Bounds on the spread of a 1a″ hole in hypofluorous acid

Hypofluorous acid, HOF, lies in the yz plane, with z pointing from O to F and H on the +y side. It has O–H = 0.97 Å, O–F = 1.42 Å and ∠HOF = 98°. Ĥ is the Coulomb Hamiltonian of 8 electrons (10 more are frozen) in 8 orbitals: 1a″² 6a′² 7a′² 2a″² of Hartree–Fock (RHF) in cc-pVDZ, and the span of their 4 most occupied MP2 natural virtuals. Its rounded integrals define a finite-basis problem, not the continuum one. Energies are in eV, with totals counted from E(RHF) = −174.746 Eh. The Fock levels are 1a″ −19.52 (72% on F), 6a′ −18.47 (66% on F), 7a′ −16.30 (53% on F), 2a″ −14.60 (72% on O), 8a′ 9.56 (57% on O), 3a″ 31.77, 9a′ 36.47 and 4a″ 40.22. Percentages are uncertified weights of orbitals on atoms and, below, of vectors in excitations i → a of the RHF determinant (only the largest are listed).

ψ is the lowest of 900 ¹A′ states (in Cs). An electron is suddenly removed from 1a″. Bound the probability F(t) that the ion is left less than t above ψ, from k Lanczos steps on the normalized hole state. Their diagonal and off-diagonal elements a_k and b_k are fixed by its first 2k energy moments (ψ comes from an untimed, verified diagonalization). Bounds are rounded outwards. Widths are taken from the printed bounds; other table entries, intermediate steps and diagnostics use unrounded values.

The 1a″ spin orbital has occupation 0.9955, and its hole spreads over 1176 ²A″ states with mean a₁ = 19.929, against Koopmans' 19.52. The variance, b₁² = 9.944², is 22% 6a′ 2a″ → 8a′, 14% 1a″ 2a″ → 4a″ and 10% 1a″² → 4a″. By Cantelli, F(8) ≤ 9.944²/(9.944² + 11.929²) < 0.411 and F(44) ≥ 24.071²/(9.944² + 24.071²) ≈ 0.854.

With a₂ = 60.993 and b₂ = 21.378, the orthonormal polynomials at t = 26 are p₁ = 6.071/9.944 = 0.6105 and p₂ = (−34.993×0.6105 − 9.944)/21.378 = −1.4645. So a line at 26 can hold at most 1/(1 + 0.6105² + 1.4645²) ≈ 0.285. It does so when the Lanczos matrix is extended to 3×3 with the diagonal element 26 − 21.378×0.6105/(−1.4645) ≈ 34.9, which gives the rounded weights 0.6906 at 15.4, 0.2843 at 26 and 0.0251 at 74.4. By the Chebyshev–Markov–Stieltjes inequalities, its weight below t, without and with that line, encloses the true one: F(26) is in [0.690, 0.975]. No gap is needed.

The chain goes on with (a, b) = (80.0, 38.5), (95.9, 40.2), …, and 32 steps take 45 ms. The table bounds F(t), and its last row the most that any cell of a fine partition of the energy axis can hold:
t | k = 1 | k = 2 | k = 4 | k = 8 | k = 16 | k = 32
8 | [0, 0.411] | [0, 0.115] | [0, 0.016] | [0, 0.001] | [0, 0.001] | [0, 0.001]
14 | [0, 0.738] | [0, 0.484] | [0, 0.183] | [0, 0.011] | [0, 0.007] | [0.002, 0.003]
17 | [0, 0.921] | [0, 0.904] | [0, 0.901] | [0.046, 0.885] | [0.174, 0.882] | [0.879, 0.880]
20 | [0, 1] | [0.156, 0.970] | [0.560, 0.936] | [0.846, 0.890] | [0.875, 0.883] | [0.879, 0.880]
23 | [0.087, 1] | [0.501, 0.973] | [0.773, 0.942] | [0.866, 0.896] | [0.879, 0.885] | [0.879, 0.882]
26 | [0.271, 1] | [0.690, 0.975] | [0.835, 0.948] | [0.872, 0.909] | [0.880, 0.890] | [0.883, 0.886]
32 | [0.595, 1] | [0.834, 0.980] | [0.878, 0.963] | [0.880, 0.960] | [0.884, 0.954] | [0.890, 0.944]
44 | [0.854, 1] | [0.909, 0.990] | [0.916, 0.985] | [0.947, 0.972] | [0.958, 0.965] | [0.959, 0.962]
any one line | ≤ 1 | ≤ 0.97 | ≤ 0.92 | ≤ 0.89 | ≤ 0.88 | ≤ 0.88

Diagonalization (uncertified) finds the main lines 0.88 at 16.90 (86% 1a″ hole), 0.049 at 31.75 (51% 6a′ 2a″ → 8a′), 0.0086 at 34.23 (47% 7a′² 2a″ → 8a′²) and 0.012 at 34.93 (46% 1a″ 6a′ → 8a′). The widest interval left, at t = 32, is 0.25 eV from the line at 31.75. By k = 32, at least 12% of the 1a″ hole is provably outside its strongest line.

For each hole, the same bounds on F at a window's two ends bound the weight in it:
hole | occupation | a₁ | b₁ | k | heaviest Ritz line | window | weight in it
1a″ | 0.995 | 19.93 | 9.94 | 32 | 0.877 at 16.90 | 15 to 19 | [0.876, 0.878]
6a′ | 0.975 | 19.74 | 7.85 | 32 | 0.883 at 18.35 | 16 to 20 | [0.883, 0.885]
7a′ | 0.991 | 16.89 | 6.73 | 32 | 0.908 at 15.69 | 14 to 18 | [0.907, 0.908]
2a″ | 0.992 | 15.08 | 8.99 | 32 | 0.933 at 12.94 | 11 to 15 | [0.933, 0.934]